Enclosing the natural occupation numbers of GaAs

GaAs has a bond of 2.19 Å, with z pointing from Ga to As. Ĥ is the Coulomb Hamiltonian of 8 electrons (56 more are frozen) in 8 orbitals: 13σ² 14σ² 7π⁴ of Hartree–Fock (RHF) in cc-pVTZ, and the 4 virtual combinations closest to the STO-3G space. Its rounded integrals define a finite-basis problem, not the continuum one. Energies are in mEh, with totals counted from E(RHF) = −4157.444 Eh. The Fock levels are 13σ −730 (75% on As), 14σ −429 (67% on Ga), 7π −285 (75% on As), 15σ −32 (55% on Ga), 8π 125 (76% on Ga) and 16σ 394 (54% on Ga). Percentages are uncertified weights of orbitals on atoms and, below, of vectors in excitations i → a of the RHF determinant (only the largest are listed).

ψ is the lowest of 492 ¹A₁ states (in C₂v), and n₁ ≥ … ≥ n₈ are the eigenvalues of its spin-summed one-electron density matrix. Given sharp floors L under its energy and β under the next level, bound them from the energies E and occupations of trial states φ: configuration interaction truncated by excitation rank. Bounds are rounded outwards. Widths are taken from the printed bounds; other table entries, intermediate steps and diagnostics use unrounded values.

As an exception, sums of occupations come from their rounded bounds. The margin (±) from Weyl's inequality is rounded up.

The second ¹A₁ level (90% 7π² → 15σ²), rounded down, is β = −4. A verified Cholesky factorization of Ĥ − β plus a rank-one term proves that only ψ lies below it (this step needs the whole matrix, and is not timed below). A converged Temple bound gives L ≈ −84.0161. By Eckart, the angle between φ and ψ has sin²θ ≤ (E − L)/(β − L). Half of any orbital's occupation is a probability, sin²α, and no measurement separates two states by more than their angle, so α moves by at most θ. By min–max this holds for each n_k.

CISDTQ lies 0.58977 above L, so θ ≤ arcsin √(0.58977/80.016) ≈ 0.08596. Its n₅ = 0.1247 has α = 0.2523, so ψ's lies between 2 sin²(0.2523 − θ) and 2 sin²(0.2523 + θ), in [0.054, 0.221]. Its n₄ = 1.8738 has α = 1.3169, so ψ's lies between 2 sin²(1.3169 − θ) and 2 sin²(1.3169 + θ), in [1.777, 1.945]. Weyl's inequality with the trace distance gives only n₅ = 0.1247 ± 0.172, which does not even prove it positive. The last column divides by the uncertified true n₅ = 0.127.
φ | dimension | ms to find φ | E − L | θ ≤ | true θ (uncertified) | n₄ of φ | of ψ | n₅ of φ | of ψ | width/n₅
RHF | 1 | <0.1 | 84.0 | no bound | – | – | – | – | – | –
CISD | 51 | 0.5 | 9.05 | 0.344 | 0.10 | 1.9034 | [1.427, 2] | 0.0922 | [0, 0.564] | 4.4
CISDT | 159 | 2 | 5.82 | 0.274 | 0.087 | 1.8922 | [1.527, 2] | 0.1001 | [0, 0.458] | 3.6
CISDTQ | 333 | 8 | 0.590 | 0.0860 | 0.021 | 1.8738 | [1.777, 1.945] | 0.1247 | [0.054, 0.221] | 1.3
CISDTQ5 | 441 | 15 | 0.0772 | 0.0311 | 0.0070 | 1.8720 | [1.839, 1.901] | 0.1266 | [0.098, 0.159] | 0.48
CISDTQ56 | 485 | 20 | 0.00326 | 0.00639 | 0.0011 | 1.8716 | [1.865, 1.878] | 0.1272 | [0.121, 0.134] | 0.10

With CISDTQ56's θ ≤ 0.00639:
occupation | φ's natural orbital | in φ | α | in ψ
n₁ | 100% 13σ | 1.9890 | 1.4964 | [1.9869, 1.9908]
n₂, n₃ | 100% 7π | 1.9310 | 1.3840 | [1.9262, 1.9356]
n₄ | 100% 14σ | 1.8716 | 1.3146 | [1.865, 1.878]
n₅ | 98% 15σ | 0.1272 | 0.2549 | [0.121, 0.134]
n₆, n₇ | 100% 8π | 0.0695 | 0.1875 | [0.0648, 0.0743]
n₈ | 98% 16σ | 0.0113 | 0.0754 | [0.0095, 0.0134]

The weak occupations, from n₅ on, add up to [0.260, 0.296], while 8 less the others gives [0.260, 0.296]. Between 0.02 and 1.98, a common rule for choosing active orbitals, lie n₂ to n₇, and provably no others. Lowering L by 0.1 would widen n₅ to [0.094, 0.165], by 1 to [0.040, 0.257] and by 10 to [0, 0.628].

Varying Ga–As, with new orbitals, CISDTQ56 gives:
Ga–As | E − L | β − L | θ ≤ | n₄ of φ | of ψ | n₅ of φ | of ψ
1.90 Å | 0.00278 | 152 | 0.00427 | 1.8735 (14σ) | [1.8693, 1.8777] | 0.1198 (15σ) | [0.1157, 0.1239]
2.19 Å | 0.00326 | 80 | 0.00639 | 1.8716 (14σ) | [1.865, 1.878] | 0.1272 (15σ) | [0.121, 0.134]
2.60 Å | 0.00194 | 26 | 0.00861 | 1.8896 (14σ) | [1.881, 1.898] | 0.1683 (15σ) | [0.158, 0.178]
3.00 Å | 0.00124 | 14 | 0.00941 | 1.8528 (7π) | [1.842, 1.863] | 0.2282 (15σ) | [0.216, 0.241]
3.50 Å | 0.00109 | 25 | 0.00662 | 1.8904 (7π) | [1.884, 1.897] | 0.1407 (15σ) | [0.134, 0.148]

So n₅ is higher at 3.00 Å than at any other value shown.